Casimir inequalities for the spin-½ Heisenberg trimerized chain

Each cell n ∈ ℤ has spins aₙ, bₙ and cₙ of length ½ (ħ = 1), and

H = Σₙ [2 (aₙ·bₙ + bₙ·cₙ) + cₙ·aₙ₊₁].

Bound the ground-state energy per cell, e, in exact rationals by adding angular momenta.

Bounds and percentage ranges are rounded outwards (lower ends down, upper ends up), but a fraction's decimal after ≈ is rounded to the nearest. The gap and percentages come from the printed bounds.

Averaged over n, let x = ⟨aₙ·bₙ + bₙ·cₙ⟩/2 and y = ⟨cₙ·aₙ₊₁⟩, so that e = 4x + y. A block here is two groups of spins, with one coupling inside each and one between them. The pairs in a group of total length A add up to [A(A + 1) − Σs(s + 1)]/2, and groups of lengths A ≥ B have a scalar product in [−B(A + 1), AB]. A block's lowest level, averaged over its images under the lattice's symmetries, is a linear inequality on the means, and a linear program combines these.

Single bonds give x ≥ −3/4 and y ≥ −3/4, so e ≥ −3 − 3/4 = −15/4 = −3.75.

Blocks of three spins:
- b₁·(a₁ + c₁) ≥ −½×(1 + 1), so x ≥ −1/2 (the last optimum had −3/4).
- c₁·(b₁ + a₂) ≥ −½×(1 + 1), so x + y ≥ −1 (was −3/2).
Then e = 3x + (x + y) ≥ −3/2 − 1 = −5/2 = −2.5. An optimal point is x = −1/2, y = −1/2. Such blocks of four, five or six gain nothing in x and y alone.

All two-group blocks of up to six among seven consecutive spins (ordered a₁, b₁, c₁, a₂, …), with 12 unknowns, stay at −5/2.

From above, take products of blocks in which two groups at full length are coupled to their least total spin. The projection theorem gives the moments, and a bond between blocks has their product. Periods of 1, 2 and 3 cells were searched.
- Single spins, repeated every two cells: point a₁, c₁, b₂ up and b₁, a₂, c₂ down. Then x = −1/4 and y = −1/4, so e ≤ −5/4 = −1.25.
- Pairs, repeated every two cells: couple a₁ with b₁ to a singlet, so that ⟨a₁·b₁⟩ = −3/4; likewise c₁ with a₂; likewise b₂ with c₂. Then x = (−2×3/4 + 2×0)/4 = −3/8 and y = (−3/4 + 0)/2 = −3/8, so e ≤ −15/8 = −1.875.
- Up to five spins, repeated every two cells: couple a₁ + c₁ (spin 1) with b₁ to total spin ½, pointing up, so that, for example, ⟨a₁·b₁⟩ = −1/2, ⟨aᶻ₁⟩ = 1/3 and ⟨bᶻ₁⟩ = −1/6; likewise a₂ + c₂ with b₂, pointing down. Then x = −1/2 and y = −1/9, so e ≤ −19/9 ≈ −2.1111.

Numerically, weighted clusters of 13 spins certify e ≥ −2.285 (0.5 s for the best cluster tried), and a matrix-product state of bond dimension 32 certifies e ≤ −2.268 (2 s). The gap between the rational bounds −5/2 and −19/9 is 0.389, about 17% of |e| ≈ 2.268. By the numerical bounds, the rational lower bound's own error is 55 to 60% of that gap.

The matrix-product state has x = −0.4836 and y = −0.3340 (uncertified). Its excess over −5/2 is the sum of each inequality's slack times its multiplier:

inequality | slack | multiplier | product
x ≥ −1/2 | 0.0164 | 3 | 0.0492
x + y ≥ −1 | 0.1824 | 1 | 0.1824

These products, from the rounded means, add up to 0.2316.

With coupling J on the y bonds, e = 4x + Jy. The inequalities above give:

J | optimal x, y | e ≥
0 to 4 | −1/2, −1/2 | −2 − (1/2)J
4 to 8 | −1/4, −3/4 | −1 − (3/4)J